Bottom of the lowest band, from local energies, in a base-centred orthorhombic lattice with space group Cmcm

A particle in the infinite continuum has H = −∇² + V, where

V = 0.6 C₁ − 0.6 C₂
C₁ = cos x sin y sin z
C₂ = sin 2y sin z

The coordinates are the phases bᵢ·r of the conventional cell's reciprocal basis, so ∇² = ∂x² + 0.75∂y² + 1.25∂z², with energies in units of ħ²b₁²/2m. Reciprocal vectors G = (h, j, l) have integer entries with h + j even, and |G|² = h² + 0.75j² + 1.25l². Bound the least energy E₀, which is measured from V's mean.

Bounds are rounded outwards (lower ones down, upper ones up). Percentages come from the printed numbers.

Term by term V ≥ −(0.6×1 + 0.6×1) = −1.2, and subdividing the cell proves V ≥ v = −1.06. To improve on E₀ ≥ −1.06, write H = (∇ + ∇S)†·(∇ + ∇S) + ε, with S real and periodic. Here ε = V + ∇²S − |∇S|² is the local energy of exp(−S). The first term is nonnegative and annihilates exp(−S), so min ε ≤ E₀ ≤ max ε (Barta).

Build S from C₁ and C₂. Each symmetrized wave C below has −∇²C = tC, so its coefficient in ∇Cᵢ·∇Cⱼ is that in CᵢCⱼ times (tᵢ + tⱼ − t)/2.

wave | t | size at most
C₁ | 3 | 1
C₂ | 4.25 | 1
C₃ = cos x cos y | 1.75 | 1
C₄ = cos 2y | 3 | 1
C₅ = cos 2x | 4 | 1
C₆ = cos 2z | 5 | 1
C₇ = cos x cos y cos 2z | 6.75 | 1
C₈ = cos 2x cos 2y | 7 | 1
C₉ = cos x cos 3y | 7.75 | 1
C₁₀ = cos 2y cos 2z | 8 | 1
C₁₁ = cos 2x cos 2z | 9 | 1
C₁₂ = cos 2x cos 2y cos 2z | 12 | 1
C₁₃ = cos 4y | 12 | 1
C₁₄ = cos x cos 3y cos 2z | 12.75 | 1
C₁₅ = cos 4y cos 2z | 17 | 1

C₁² = 1/8 − (1/8) C₄ + (1/8) C₅ − (1/8) C₆ − (1/8) C₈ + (1/8) C₁₀ − (1/8) C₁₁ + (1/8) C₁₂, so |∇C₁|² = 3/8 − (3/16) C₄ + (1/8) C₅ − (1/16) C₆ + (1/16) C₈ − (1/8) C₁₀ + (3/16) C₁₁ − (3/8) C₁₂
C₁C₂ = (1/4) C₃ − (1/4) C₇ − (1/4) C₉ + (1/4) C₁₄, so ∇C₁·∇C₂ = (11/16) C₃ − (1/16) C₇ + (1/16) C₉ − (11/16) C₁₄
C₂² = 1/4 − (1/4) C₆ − (1/4) C₁₃ + (1/4) C₁₅, so |∇C₂|² = 17/16 − (7/16) C₆ + (7/16) C₁₃ − (17/16) C₁₅

For S = s₁C₁ + s₂C₂, ε has mean −0.375 s₁² − 1.0625 s₂², and its terms include C₁ times 0.6 − 3 s₁ and C₂ times −0.6 − 4.25 s₂.

The coefficients 0.2 and −12/85 would make ∇²S cancel V. Tuned for a term-by-term estimate, S = 0.2 C₁ − 0.14 C₂ gives
ε = −0.035825 − 0.005 C₂ + 0.0385 C₃ + 0.0075 C₄ − 0.005 C₅ + 0.011075 C₆ − 0.0035 C₇ − 0.0025 C₈ + 0.0035 C₉ + 0.005 C₁₀ − 0.0075 C₁₁ + 0.015 C₁₂ − 0.008575 C₁₃ − 0.0385 C₁₄ + 0.020825 C₁₅.
The waves add up to at most 0.17198 in size, so E₀ ≥ −0.2079.

Tuned for the true minimum, S = 0.17 C₁ − 0.14 C₂ gives
ε = −0.0316625 + 0.09 C₁ − 0.005 C₂ + 0.032725 C₃ + 0.00541875 C₄ − 0.0036125 C₅ + 0.01038125 C₆ − 0.002975 C₇ − 0.00180625 C₈ + 0.002975 C₉ + 0.0036125 C₁₀ − 0.00541875 C₁₁ + 0.0108375 C₁₂ − 0.008575 C₁₃ − 0.032725 C₁₄ + 0.020825 C₁₅.
At (0, π, π/2), ε ≈ −0.1519, and subdivision proves −0.1577 ≤ ε ≤ 0.081 everywhere.

Since min ε is concave in S, it can be maximized numerically, and then proved by subdivision. The listed waves join S in order of their terms' sizes in the last ε above. The shortfall is measured from the upper end of −0.036588 ≤ E₀ ≤ −0.036587, which Ritz's method and a Schur complement give in 648 fully symmetric functions (the ground state is positive, so it has that symmetry).

waves in S | rounded coefficients of C₁, C₂ | E₀ ≥ | relative shortfall | time
C₁ and C₂ | 0.17, −0.14 | −0.1569 | 329% | 37 ms
+ C₃, C₁₄ | 0.20, −0.14 | −0.0969 | 165% | 0.1 s
+ C₆, C₁₂, C₁₅ | 0.20, −0.14 | −0.0574 | 57% | 0.4 s
+ C₄, C₅, C₇, C₈, C₉, C₁₀, C₁₁, C₁₃ | 0.20, −0.14 | −0.0421 | 15% | 0.8 s
+ 15 more from the previous row's ε | 0.20, −0.14 | −0.03718 | 1.6% | 1.4 s

The dual of the first row minimizes the energy over densities subject only to the uncertainty relation ⟨−∇²⟩ ≥ (9/4) ⟨C₁⟩²/⟨3/8 − (3/16) C₄ + (1/8) C₅ − (1/16) C₆ + (1/16) C₈ − (1/8) C₁₀ + (3/16) C₁₁ − (3/8) C₁₂⟩ and those for other mixtures of C₁ and C₂. These means are uncertified:

mean of | relaxed density | ground state
C₁ | −0.20 | −0.05
C₂ | 0.28 | 0.07
−∇² | 0.13 | 0.037

Second-order perturbation theory gives −0.6²×(1/8)/3 − 0.6²×(1/4)/4.25 ≈ −0.03618, which is provably too high, by about 1.1% of |E₀|.